Relaxation rate of a facilitated spin chain with a softened constraint

In equilibrium the sites of an infinite chain independently hold 0 or 1, with probabilities 1/4 and 3/4. Site i is redrawn at rate 1 if at least one of the sets {i − 2}, {i + 1} and {i + 2} holds only 1's, and at rate 1/10 otherwise. Bound the generator's gap Δ.

All bounds are rounded outwards (lower ones down, upper ones up). The percentage width comes from the printed bounds, as does the percentage after “at least”, which is rounded down.

Minus the generator is H = Σhᵢ, where hᵢ = g(1 − average over site i), and the rate g depends on the context, which is written with a dot for that site. Comparison with independent sites gives Δ ≥ 1/10.

On 2 free sites (in parentheses) between fixed ones, the nonzero blocks of H are
00(00,01,10,11)00: [[6,−3,−3,0], [−1,31,0,−30], [−1,0,4,−3], [0,−10,−1,11]]/40, characteristic polynomial x(10x − 1)(400x² − 480x + 71), eigenvalues 0, 1/10, (12 − √73)/20, (12 + √73)/20
00(00,01,10,11)01 (and 2 more with this spectrum): [[33,−30,−3,0], [−10,40,0,−30], [−1,0,31,−30], [0,−10,−10,20]]/40, characteristic polynomial x(x − 1)(40x² − 84x + 35), eigenvalues 0, (21 − √91)/20, 1, (21 + √91)/20
00(00,01,10,11)10 (and 10 more with this spectrum): [[6,−3,−3,0], [−1,4,0,−3], [−1,0,4,−3], [0,−1,−1,2]]/4, eigenvalues 0, 1 (×2), 2
10(00,01,10,11)00: [[33,−3,−30,0], [−1,31,0,−30], [−10,0,13,−3], [0,−10,−1,11]]/40, eigenvalues 0, 1/10, 1, 11/10

On 3 free sites, the slowest blocks of H are
00(000,001,010,011,100,101,110,111)00: [[9,−3,−3,0,−3,0,0,0], [−1,61,0,−30,0,−30,0,0], [−1,0,34,−3,0,0,−30,0], [0,−10,−1,41,0,0,0,−30], [−1,0,0,0,34,−30,−3,0], [0,−10,0,0,−10,50,0,−30], [0,0,−10,0,−1,0,41,−30], [0,0,0,−10,0,−10,−10,30]]/40, eigenvalues 0, 0.222, (75 − √1141)/80, 0.693, 1.02, …
10(000,001,010,011,100,101,110,111)00: [[36,−3,−3,0,−30,0,0,0], [−1,61,0,−30,0,−30,0,0], [−1,0,34,−3,0,0,−30,0], [0,−10,−1,41,0,0,0,−30], [−10,0,0,0,43,−30,−3,0], [0,−10,0,0,−10,50,0,−30], [0,0,−10,0,−1,0,41,−30], [0,0,0,−10,0,−10,−10,30]]/40, characteristic polynomial x(x − 1)(10x − 11)(40x² − 84x + 35)(800x³ − 3360x² + 4102x − 1263), eigenvalues 0, 0.466, (21 − √91)/20, 1, 11/10, …

A short certificate, checked exactly, is M = 0.42{h₁,h₂} + 0.58{h₂,h₃} + {h₁,h₃} + ΣᵢΣ_P aᵢ(P) g(P) Pᵢ ≥ 0, where h = Σg(P) P, with one projector P for each context:
context | g | a₁, a₂, a₃ | g − Σa
00·00 | 1/10 | −0.3, 0, 0.06 | 0.34
00·01 | 1 | 1.4, −0.77, 0.03 | 0.34
00·10 | 1 | 0.5, 0.1, 0.06 | 0.34
00·11 | 1 | −0.15, 0.75, 0.06 | 0.34
01·00 | 1/10 | 0.2, −0.8, 0.36 | 0.34
01·01 | 1 | 1.9, −0.4, −0.84 | 0.34
01·10 | 1 | 0.18, 1.28, −0.8 | 0.34
01·11 | 1 | 0.15, 1.35, −0.84 | 0.34
10·00 | 1 | 0, −0.1, 0.76 | 0.34
10·01 | 1 | −0.2, −0.2, 1.06 | 0.34
10·10 | 1 | 0.1, 0.3, 0.26 | 0.34
10·11 | 1 | 0.2, 0.2, 0.26 | 0.34
11·00 | 1 | −0.1, −0.35, 1.11 | 0.34
11·01 | 1 | −0.25, 0.2, 0.71 | 0.34
11·10 | 1 | 0.02, 0.18, 0.46 | 0.34
11·11 | 1 | 0.2, −0.05, 0.51 | 0.34
The anticommutators have total weight 1 at each distance up to 2, as in H², and farther terms commute and have products ≥ 0. So the translates of M add up to at most H² − 0.34H, and Δ ≥ 0.34.

Upper bounds. A test function Σₓe^(ikx)uₓ gives Δ ≤ f/S, its Dirichlet form over its variance, per site. Below, [w] is 1 where the string w occurs and 0 elsewhere. For u = [0] at k = 0, f sums probability × rate × |change|² over one direction of each move that contributes: (1→0)1 9/16 × 1/4 × 1; 00(1→0)00 3/1024 × 1/40 × 1; 00(1→0)01 9/1024 × 1/4 × 1; 10(1→0)0 9/256 × 1/4 × 1; 01(1→0)00 9/1024 × 1/40 × 1; 01(1→0)01 27/1024 × 1/4 × 1; 11(1→0)0 27/256 × 1/4 × 1. S is the Fourier sum of the covariances at all distances, and both come from unrounded values. The best few distinct bounds from each length of string, with k the best multiple of π/2 or π/3 for each u:
u | mean | covariance at distance 0, 1, … | k | S | f | Δ ≤
[0] | 1/4 | 3/16 | 0 | 3/16 | 1893/10240 | 631/640
[10] | 3/16 | 39/256, −9/256 | π | 57/256 | 0.249 | 1.12
[11] | 9/16 | 63/256, 27/256 | 0 | 117/256 | 0.490 | 1.08
[101] | 9/64 | 495/4096, −81/4096, 27/4096 | π | 711/4096 | 387/2048 | 86/79
[111] | 27/64 | 999/4096, 567/4096, 243/4096 | 0 | 2619/4096 | 1539/2048 | 114/97
[1111] | 81/256 | 0.216, 0.137, 0.0779, 0.0334 | 0 | 46737/65536 | 30051/32768 | 742/577
[11111] | 243/1024 | 0.181, 0.122, 0.0772, 0.0438, … | 0 | 0.704 | 0.990 | 1.41
[111111] | 729/4096 | 0.146, 0.102, 0.0684, 0.0434, … | 0 | 0.644 | 0.991 | 1.54
Optimizing u on 2, 3, 7, 9 sites (2, 4, 64, 256 parameters, 0.6 s) gives Δ ≤ 0.9854, 0.981, 0.968, 0.967 at k = 0.

Lower bounds. Let εₘ be the least nonzero level of m consecutive terms with the worst fixed boundary. Terms more than 2 apart commute, so their products are ≥ 0, and ‖h‖ ≤ 1. Squaring the block and adding its translates, as Knabe did, then gives Δ ≥ (mεₘ − 2²)/(m − 2). Gosset and Mozgunov's weights j(m + 1 − j) on the terms give (225/196)(ε₈ − 8/15) at m = 8. More flexibly, a semidefinite program makes Σᵢⱼhᵢhⱼ/(m − |i − j|) − γΣhᵢ/m + Y⊗1 − 1⊗Y ≥ 0 on the block, where Y acts on the excited states of m − 1 terms, within each class of strings that they connect. Over all translates Y cancels and only distant products are missing, so H² ≥ γH and Δ ≥ γ.
m | largest matrix | εₘ ≥ | that boundary | Knabe | Gosset–Mozgunov | unknowns in Y | γ | seconds
3 | 8 | 0.2220 | 00…00 | none | none | 96 | 0.352 | 0.1
4 | 16 | 0.2903 | 00…00 | none | none | 448 | 0.509 | 0.2
5 | 32 | 0.3633 | 00…00 | none | none | 1920 | 0.661 | 3
6 | 64 | 0.4352 | 00…00 | none | none | 7936 | 0.810 | 73
7 | 128 | 0.5072 | 00…00 | none | none | – | not run | 0.1
8 | 256 | 0.5502 | 00…00 | 0.0669 | 0.0193 | – | not run | 0.4

What mattered at m = 5. Each version of that inequality is limited by a worst block state (uncertified), whose products at distance 0, 1, … add up to about the best γ, in units of its energy. With Y = 0 it has 1, ≈0, 36, <1, 63% of its energy on successive terms, whereas Y forces equal shares.
version | % of its energy in the leading contexts | products by distance | γ
Y = 0 | 11·00: 43, 10·00: 15, 11·10: 11, 01·00: 9, the rest: 22 | 0.878, −0.009, −0.527, 0.007, 0.005 | 0.353
no products beyond distance 2 | 00·00: 95, 00·10: 2, 00·01: 1, 10·00: 1, the rest: 1 | 0.141, 0.124, 0.089 | 0.353
full | 00·00: 97, 00·01: 1, 10·00: 1, 00·10: 1, the rest: <1 | 0.125, 0.130, 0.104, 0.152, 0.150 | 0.661

So 0.810 ≤ Δ ≤ 0.967, a width of 16% of the upper bound. The level ε₈ ≤ 0.5503, with 1, 1, 1, 2, 1, 37, 2, 55% of its energy on successive terms, lies at least 32% below Δ: the ends put it inside the bulk gap.